Anticommutation bounds for Ising bonds with mixed axes on a fan of 5 triangles

With Pauli matrices X, Y, Z on 7 sites, H is the sum of
−XᵢXⱼ on i–j = 1–2, 2–3, 4–5, 5–6
−ZᵢZⱼ on i–j = 1–7, 2–7, 3–4, 3–7, 4–7, 5–7, 6–7
Bound its lowest eigenvalue E₀.

Bounds, including those on the stars' eigenvalues, are rounded outwards (lower ones down, upper ones up). Percentages come from the printed bounds.

The 11 terms alone give E₀ ≥ −11×1 = −11. If strings P anticommute in pairs, (Σ cP)² = Σ c². Split H into such groups, and add up their minima:
  −X₁X₂ − Z₁Z₇ ≥ −√2
  −X₂X₃ − Z₂Z₇ ≥ −√2
  −X₄X₅ − Z₄Z₇ ≥ −√2
  −X₅X₆ − Z₆Z₇ ≥ −√2
  −Z₃Z₄ ≥ −1
  −Z₃Z₇ ≥ −1
  −Z₅Z₇ ≥ −1
So E₀ ≥ −4×√2 − 3×1 ≥ −8.657.

Halving some terms between two groups does better:
  −0.5X₁X₂ − Z₁Z₇ ≥ −√1.25
  −0.5X₁X₂ − Z₂Z₇ ≥ −√1.25
  −0.5X₂X₃ − Z₃Z₄ ≥ −√1.25
  −0.5X₂X₃ − Z₃Z₇ ≥ −√1.25
  −0.5X₄X₅ − Z₄Z₇ ≥ −√1.25
  −0.5X₄X₅ − Z₅Z₇ ≥ −√1.25
  −X₅X₆ − Z₆Z₇ ≥ −√2
So E₀ ≥ −6×√1.25 − √2 ≥ −8.123.

Or split H into stars, each with half of each of one site's bonds. Their lowest eigenvalues are at least −0.708 for {1,6}, −1.119 for {2,3,4,5} and −3 for {7}, so E₀ ≥ −8.892.

From above, take a stabilizer state with Z₁Z₇ = Z₂Z₇ = Z₃Z₄ = Z₃Z₇ = Z₅Z₇ = Z₆Z₇ = +1. Then Z₄Z₇ = Z₃Z₄·Z₃Z₇ = +1. The other 4 terms average 0, as each anticommutes with one of these (X₁X₂ with Z₁Z₇, X₂X₃ with Z₂Z₇, X₄X₅ with Z₃Z₄, X₅X₆ with Z₅Z₇). So E₀ ≤ −7×1 = −7.

Diagonalization certifies −7.81990 ≤ E₀ ≤ −7.81989. Relative to that upper bound, the groups are 3.9% off, the stars 14% and the stabilizer state 10%. A moment bound minimizes ⟨H⟩ requiring only ⟨O†O⟩ ≥ 0, for O in the span of 1 and:
  the 21 single Paulis (18 moments after symmetry): no gain over −11
  the 11 terms, knowing only which anticommute (Lovász): E₀ ≥ −8.063, 3.1% off
  the terms, with their true products (29 moments): E₀ ≥ −7.983, 2.1% off
  + all strings on a site or bond (84 moments): E₀ ≥ −7.8211, 0.015% off
  + products of touching terms (118 moments, 0.1 s): E₀ ≥ −7.81990, <0.001% off
  + products of any two terms (152 moments, 0.2 s): E₀ ≥ −7.81990, <0.001% off

Uncertified means of each type of term:
term | Lovász | last relaxation | a ground state
XX | 0.496 | 0.403 | 0.403
ZZ | 0.868 | 0.887 | 0.887